A lower bound from overlapping impurity models for a 14-site piece of the square lattice in the Hubbard model

The sites, with one orbital each, lie on a square grid:

 1   2   3   4
 5       6   7
 8   9  10  11
12  13  14

The 18 nearest-neighbour bonds are 1–2–3–4, 6–7, 8–9–10–11, 12–13–14, 1–5, 3–6, 4–7, 5–8, 6–10, 7–11, 8–12, 9–13 and 10–14. The Hamiltonian is H = −t Σ hᵢⱼ + U Σ nᵢ↑nᵢ↓, where hᵢⱼ = Σσ (c†ᵢσ cⱼσ + h.c.) hops along a bond. Here t = 1 and U = 2, so energies are in units of t.

We bound E₀, the lowest energy of this finite lattice model with 14 electrons, by writing H as small impurity models plus free electrons.

Bounds are rounded outwards (lower ones down, upper ones up). Gaps and their percentages come from the printed numbers.

The one-electron levels are ±2.772, ±2.236, ±1.775, ±1 (twice), ±0.406 and 0 (twice), so 14 free electrons leave an open shell, with two in the two orbitals at 0. The best determinant found, with Sᶻ = 1, gives −11.979 and a matrix-product state of bond dimension 320 gives E₀ ≤ −12.632. The difference, 0.653, serves as the correlation energy.

Let P be the spin-summed density matrix of free electrons at a temperature τ. For τ = 0.5, the best of seven tried for single sites, the chemical potential is 0.00 and the occupations, each rounded from its full value, are 1.99, 1.98, 1.94, 1.76 (×2), 1.39, 1.00 (×2), 0.61, 0.24 (×2), 0.06, 0.02 and 0.01. In P, site i is tied to just one other orbital, its bath fᵢ ∝ Σ Pᵢⱼcⱼ over j ≠ i. Since 2n↑n↓ = (n − 1)² + (n − 1), we take from H, for each site, the two-orbital piece (nᵢ − 1)² − vΣσ(c†ᵢσfᵢσ + h.c.), with fᵢ normalized. What remains has no interaction, and the lowest energies of all the parts add up to a lower bound, although the fᵢ overlap. A piece's lowest energy is 0.5 − √(0.25 + 4v²). Below, fᵢ is row i of 100P, rounded and without its smallest entries, for the first of the equivalent sites; v is tuned; and the slack is the piece's mean in the symmetry-averaged trial state less its bound.

sites | fᵢ ∝ | v | energy ≥ | slack
1 | 57c₂ + 57c₅ − 7c₄ − 7c₁₂ − 6c₆ − 6c₉ + 5c₁₁ + 5c₁₄ | 0.53 | −0.6721 | 0.069
2, 5 | 57c₁ + 51c₃ − 13c₇ − 9c₈ + 4c₁₃ | 0.4 | −0.4434 | 0.109
3, 8 | 51c₂ + 46c₄ + 43c₆ − 19c₁₁ − 9c₅ − 3c₁₄ | 0.56 | −0.7266 | 0.083
4, 12 | 49c₇ + 46c₃ − 17c₁₀ − 7c₁ + 5c₁₃ | 0.32 | −0.3122 | 0.125
6, 9 | 43c₃ + 40c₁₀ + 34c₇ − 9c₁₃ − 6c₁ | 0.25 | −0.2072 | 0.149
7, 13 | 50c₁₁ + 49c₄ + 34c₆ − 13c₂ − 9c₉ − 9c₁₄ + 5c₁₂ + 4c₅ | 0.46 | −0.5471 | 0.090
10 | 43c₁₁ + 43c₁₄ + 40c₆ + 40c₉ − 17c₄ − 17c₁₂ | 0.65 | −0.8929 | 0.087
11, 14 | 50c₇ + 43c₁₀ − 19c₃ − 9c₁₃ + 5c₁ − 3c₈ | 0.32 | −0.3122 | 0.112

The 14 pieces add up to at least −6.6624. H's one-body matrix less theirs has eigenvalues e = ±1.703, ±1.214, ±0.690, ±0.158, ±0.135, ±0.001 and 0 (twice), and the remainder is Σ e(n − 1) over those orbitals. With 14 electrons Σ e(n − 1) is at least −7.802, so E₀ ≥ −7.802 − 6.6624 = −14.4644. The 14 pieces' slacks add up to 1.492, which is 81% of the 1.8324 between this and the upper bound.

With P unrounded, τ sets how far the baths reach. A piece can also be a bond with its baths (orthogonalized to it and each other), any one-body terms and tuned shares of U. Each bound is found and verified in about 0.1 s for sites and 0.7 s for bonds, and gaps are shares of the correlation energy.

τ | neighbours' share of Σ Pᵢⱼ², i ≠ j | E₀ ≥ from 14 sites | gap | E₀ ≥ from 18 bonds | gap
0.1 | 84% | −15.021 | 366% | −13.923 | 198%
0.2 | 86% | −14.775 | 328% | −13.809 | 180%
0.3 | 89% | −14.560 | 295% | −13.707 | 165%
0.5 | 94% | −14.448 | 278% | −13.585 | 146%
0.7 | 97% | −14.587 | 299% | −13.567 | 143%
1 | 99% | −14.841 | 338% | −13.635 | 154%
2 | 99.9% | −15.141 | 384% | −13.759 | 173%

Without baths, the bounds and gaps are −18.380 (880%) for sites, −16.983 (666%) for bonds, −15.573 (450%) for triples and −14.574 (297%) for connected sets of four. At best, −13.567 ≤ E₀ ≤ −12.632. At other U, the best of those temperatures give:

U | best determinant | E₀ ≤ | τ | E₀ ≥ from sites | gap | τ | E₀ ≥ from bonds | gap
4 | −7.807 | −8.907 | 1 | −11.712 | 255% | 1 | −10.076 | 106%
8 | −4.325 | −5.281 | 2 | −7.946 | 279% | 2 | −6.218 | 98%